Replacing the long-range repulsion in an acyclic C₁₂H₁₄ non-Kekulé diradical by a short-range lower bound

The molecule is C₁₂H₁₄, with the SMILES [CH2]C([CH2])=CC=C(C=C)C=CC=C. Its 12 carbons, numbered in that order, have one π orbital each, and the 11 bonds are 1–2–3, 4–5–6–7–8, 9–10–11–12, 2–4 and 6–9. The Hamiltonian is H = −t Σ hᵢⱼ + U Σ nᵢ↑nᵢ↓ + Σ Vᵢⱼ(nᵢ − 1)(nⱼ − 1), where hᵢⱼ = Σσ (c†ᵢσ cⱼσ + h.c.) hops along a bond. Here t = 2.4 eV and U = 11.13 eV. The geometry is idealized as flat, with bonds of 1.4 Å and 120° angles; 1–2–4–5, 2–4–5–6, 4–5–6–7, 9–6–7–8, 5–6–9–10, 6–9–10–11 and 9–10–11–12 are trans. The last sum has each pair of atoms once. At r Å apart, Vᵢⱼ is the Mataga–Nishimoto form U/(1 + Ur/14.4) rounded to 0.01 eV, which at the shortest distances gives 5.35 eV at 1.40 Å, 3.87 eV at 2.425 Å and 3.52 eV at 2.80 Å.

E₀ is the lowest energy of this finite Pariser–Parr–Pople model with 12 π electrons. How much of the repulsion can a short-range model keep, while staying below it as an operator?

Bounds are rounded outwards (lower ones down, upper ones up), and the uniform repulsion W is rounded down. Errors come from the printed numbers.

Up to one-body terms the repulsion is ½Σᵢⱼ Vᵢⱼnᵢnⱼ, with Vᵢᵢ = U. Some of its rows are:
atom 1: 11.13, 5.35, 3.87, 3.87, 2.88, 2.34, 1.95, 1.87, 2.27, 1.87, 1.74, 1.49
atom 2: 5.35, 11.13, 5.35, 5.35, 3.87, 2.88, 2.34, 2.27, 2.62, 2.09, 1.87, 1.58
atom 3: 3.87, 5.35, 11.13, 3.87, 3.52, 2.62, 2.27, 2.34, 2.27, 1.87, 1.65, 1.43
atom 4: 3.87, 5.35, 3.87, 11.13, 5.35, 3.87, 2.88, 2.62, 3.52, 2.62, 2.27, 1.87
atom 5: 2.88, 3.87, 3.52, 5.35, 11.13, 5.35, 3.87, 3.52, 3.87, 2.88, 2.34, 1.95
atom 6: 2.34, 2.88, 2.62, 3.87, 5.35, 11.13, 5.35, 3.87, 5.35, 3.87, 2.88, 2.34

Put xᵢ = nᵢ − 1, so that Σxᵢ = 0; all eigenvalues below are on such neutral vectors. If V − W is positive semidefinite on them, dropping ½x·(V − W)x can only lower the energy. This is Onsager's argument, and it leaves the repulsion W and a one-body potential. The simpler model's ground state, tried in the full H, also gives an upper bound. A uniform on-site W can be as large as V's least eigenvalue, 4.600 eV, whose charge pattern is (0.06, −0.26, 0.11, 0.31, −0.41, 0.57, −0.33, 0.14, −0.37, 0.22, −0.08, 0.02). With W = 4.6 eV, the dropped term's mean in H's numerical ground state is spread over V's eigenvectors as follows.

eigenvalue v | ⟨x²⟩ along it | ½(v − 4.6)⟨x²⟩
4.600 | 0.5349 | 0.000
4.871 | 0.4801 | 0.065
5.125 | 0.4693 | 0.123
5.656 | 0.4349 | 0.230
5.718 | 0.4069 | 0.227
6.479 | 0.3085 | 0.290
7.223 | 0.1911 | 0.251
7.969 | 0.1597 | 0.269
9.588 | 0.1194 | 0.298
13.292 | 0.0605 | 0.263
17.281 | 0.0307 | 0.195

A small semidefinite program then chooses, for each of three ranges, a W that is positive semidefinite on neutral vectors and makes that mean nearly least, and V − W ⪰ 0 is checked exactly after rounding. The longest-ranged W is not shown. The table has each entry where some W isn't 0.

atom or pair | V | W on-site | W up to one bond
1 | 11.13 | 7.10 | 6.55
2 | 11.13 | 3.75 | 6.86
3 | 11.13 | 6.75 | 7.12
4 | 11.13 | 5.18 | 6.13
5 | 11.13 | 4.36 | 5.67
6 | 11.13 | 4.20 | 5.90
7 | 11.13 | 4.05 | 6.23
8 | 11.13 | 6.59 | 7.39
9 | 11.13 | 4.76 | 6.14
10 | 11.13 | 5.03 | 5.48
11 | 11.13 | 4.34 | 6.15
12 | 11.13 | 6.69 | 8.05
1–2 | 5.35 | 0 | 1.30
2–3 | 5.35 | 0 | 1.32
2–4 | 5.35 | 0 | 1.06
4–5 | 5.35 | 0 | 0.57
5–6 | 5.35 | 0 | 0.68
6–7 | 5.35 | 0 | 0.62
6–9 | 5.35 | 0 | 0.74
7–8 | 5.35 | 0 | 1.25
9–10 | 5.35 | 0 | 0.55
10–11 | 5.35 | 0 | 0.33
11–12 | 5.35 | 0 | 1.49

Each interacting model's energy is certified by Barta's inequality in Lieb's cone of spin-reflection-positive states, in about 15 s. The best determinant found, with Sᶻ = 1, gives −17.744 eV, which is 2.119 eV above the last row's upper bound. Errors are measured from that bound, as shares of this correlation energy.

W | largest eigenvalue of V − W | dropped term's mean in H's state | Σ⟨nᵢ↑nᵢ↓⟩ in the simpler model | E₀ ≥ | E₀ ≤ | lower bound's error
none (Hartree) | 17.28 | 9.561 | degenerate | −33.220 | – | 630%
uniform on-site | 12.68 | 2.211 | 1.90 | −22.395 | −19.464 | 119%
on-site | 12.04 | 1.558 | 1.79 | −21.639 | −19.593 | 84%
up to one bond | 9.13 | 0.710 | 1.69 | −20.632 | −19.794 | 36%
up to two bonds | 4.66 | 0.404 | 1.65 | −20.286 | −19.843 | 20%
all of V | 0.00 | 0.000 | 1.60 | −19.864 | −19.863 | –

Cutting V off in the fluctuations x, while keeping the one-body potential, isn't safe. Taking U alone or U and the bonds' Vᵢⱼ as W leaves least eigenvalues of −6.53 and −7.67 eV in V − W, and gives energies of about −13.570 and −19.825 eV, both above E₀.